Certifying the spin gap of a C₁₁H₇ radical with one triangle and two hexagons in the Hubbard model

The molecule is C₁₁H₇, with the SMILES [CH]1c2cc3ccccc3cc21. Its 11 carbons, numbered in that order, have one π orbital each, and the 13 bonds are 1–2–…–11, 1–11, 2–11 and 4–9. The Hamiltonian is H = −t Σ hᵢⱼ + U Σ nᵢ↑nᵢ↓, where hᵢⱼ = Σσ (c†ᵢσ cⱼσ + h.c.) hops along a bond. Here t = 1 and U = 6, so energies are in units of t.

For 11 π electrons in this finite lattice model, E(S) is the lowest energy with total spin S. Which spin lies lowest, and by how much?

Bounds are rounded outwards (lower ones down, upper ones up). Gaps and percentages come from the rounded numbers.

The Hückel levels are −2.4955, −2, −1.3028, −1.2197, −0.6180, 0.2197, 1 (twice), 1.4955, 1.6180 and 2.3028, so 11 free electrons leave an open shell, with one in the orbital at 0.2197. Atom by atom, the frontier orbital is (0.53, −0.06, −0.46, 0.16, 0.27, −0.22, −0.22, 0.27, 0.16, −0.46, −0.06) at 0.2197. The odd ring on atoms 1, 2 and 11 puts the graph outside Lieb's theorem. The table has the first four of the six possible spins.

S | multiplets | free electrons | E(S) ≤ (Lanczos vector)
1/2 | 104,544 | −15.05 | −5.049
3/2 | 81,675 | −13.43 | −4.592
5/2 | 24,200 | −11.21 | −3.833
7/2 | 2,904 | −8.42 | −2.792

The trial states suggest Δ = E(3/2) − E(1/2) ≈ 0.457, but a positive lower bound on Δ needs a lower bound on E(3/2) above −5.049. We minimize ⟨H⟩ over moments for which ⟨A†B⟩ is a positive semidefinite matrix, and verify the dual solution in interval arithmetic. The sector enters as ⟨A†Z⟩ = 0 for Z = Σnᵢ − 11 and the total Sᶻ − S and S⁺, which annihilate a multiplet's top state. Moments are averaged over the symmetry (2↔11, 3↔10, 4↔9, 5↔8, 6↔7). Rung 0 draws A and B from 1, cᵢσ, nᵢ, nᵢ↑nᵢ↓, cᵢ↑cᵢ↓ and the spins Sᵢ, and each later rung adds a family, all together with adjoints, spin-rotated images and i ↔ j.

rung | added | moments | seconds | E(1/2) ≥ | E(3/2) ≥ | Δ ≥ | Δ ≤
0 | – | 393 and 393 | 0.9 | −14.925 | −13.378 | −8.329 | 10.333
1 | nᵢ↓cᵢ↑ on the 11 atoms | 563 and 563 | 1.5 | −6.464 | −5.832 | −0.783 | 1.872
2 | Sᶻᵢcⱼ↑ + S⁻ᵢcⱼ↓ on the 13 bonds | 1357 and 1357 | 8.9 | −5.650 | −5.141 | −0.092 | 1.058
3 | Sᶻᵢcₖ↑ + S⁻ᵢcₖ↓ on the 16 pairs i, k two bonds apart | 3173 and 3173 | 66 | −5.445 | −5.006 | 0.043 | 0.853
4 | c†ᵢσ cⱼσ′ and cᵢσ cⱼσ′ on the 13 bonds | 4219 and 4219 | 133 | −5.442 | −4.998 | 0.051 | 0.850

Rung 3 is the first to prove Δ > 0, and the last bracket is 175% as wide as the expected gap. For the other spins, rung 1 without the condition on S⁺ gives E(S) ≥ −4.840 for all S ≥ 5/2. So the ground state is a doublet, and these bounds put every other spin at least 0.051 higher. The differences of each rung's two lower bounds, 0.632, 0.509, 0.439 and 0.444 from rung 1 on, are only estimates. At rung 2, a rotation-invariant mixture with only ⟨S²⟩ ≥ 15/4 has 685 moments and gives E(3/2) ≥ −5.742, a loss of 0.601. Keeping Sᶻ = 3/2 but dropping the condition on S⁺ gives −5.165, a loss of 0.024.

Some uncertified moments at rung 4, beside the symmetry-averaged trial states', are:

moment | S = 1/2, optimum | S = 1/2, trial | S = 3/2, optimum | S = 3/2, trial
⟨Sᶻ₁⟩ | 0.263 | 0.367 | 0.356 | 0.430
⟨Sᶻ₂⟩ | −0.026 | −0.074 | 0.043 | 0.005
⟨Sᶻ₃⟩ | 0.097 | 0.118 | 0.186 | 0.170
⟨Sᶻ₄⟩ | −0.002 | −0.003 | 0.047 | 0.040
⟨Sᶻ₅⟩ | 0.033 | 0.018 | 0.191 | 0.217
⟨Sᶻ₆⟩ | 0.018 | 0.009 | 0.104 | 0.102
⟨h₁₂⟩ | 0.624 | 0.541 | 0.504 | 0.400
⟨h₂₃⟩ | 0.888 | 0.913 | 0.777 | 0.765
⟨h₂,₁₁⟩ | 0.528 | 0.523 | 0.691 | 0.743
⟨h₃₄⟩ | 0.752 | 0.625 | 0.729 | 0.676
⟨h₄₅⟩ | 0.778 | 0.746 | 0.709 | 0.656
⟨h₄₉⟩ | 0.705 | 0.751 | 0.680 | 0.657
⟨h₅₆⟩ | 0.882 | 0.856 | 0.700 | 0.622
⟨h₆₇⟩ | 0.800 | 0.779 | 0.804 | 0.799
electrons per orbital at −0.6180 | 1.474 | 1.434 | 1.247 | 1.227
electrons per orbital at 0.2197 | 0.925 | 0.941 | 0.958 | 0.964
electrons per orbital at 1.0000 | 0.473 | 0.529 | 0.616 | 0.655
electrons per orbital at 1.4955 | 0.360 | 0.402 | 0.431 | 0.508
electrons per orbital at 1.6180 | 0.343 | 0.366 | 0.358 | 0.393

For other values of U the first rungs give these lower bounds on Δ.

U | E(1/2) ≤ | E(3/2) ≤ | difference | rung 1 | rung 2
1 | −12.488 | −11.104 | 1.384 | 1.115 | 1.248
2 | −10.279 | −9.126 | 1.153 | 0.500 | 0.838
4 | −6.994 | −6.276 | 0.718 | −0.430 | 0.187
8 | −3.906 | −3.574 | 0.332 | −0.814 | −0.160
16 | −2.021 | −1.858 | 0.163 | −0.516 | −0.128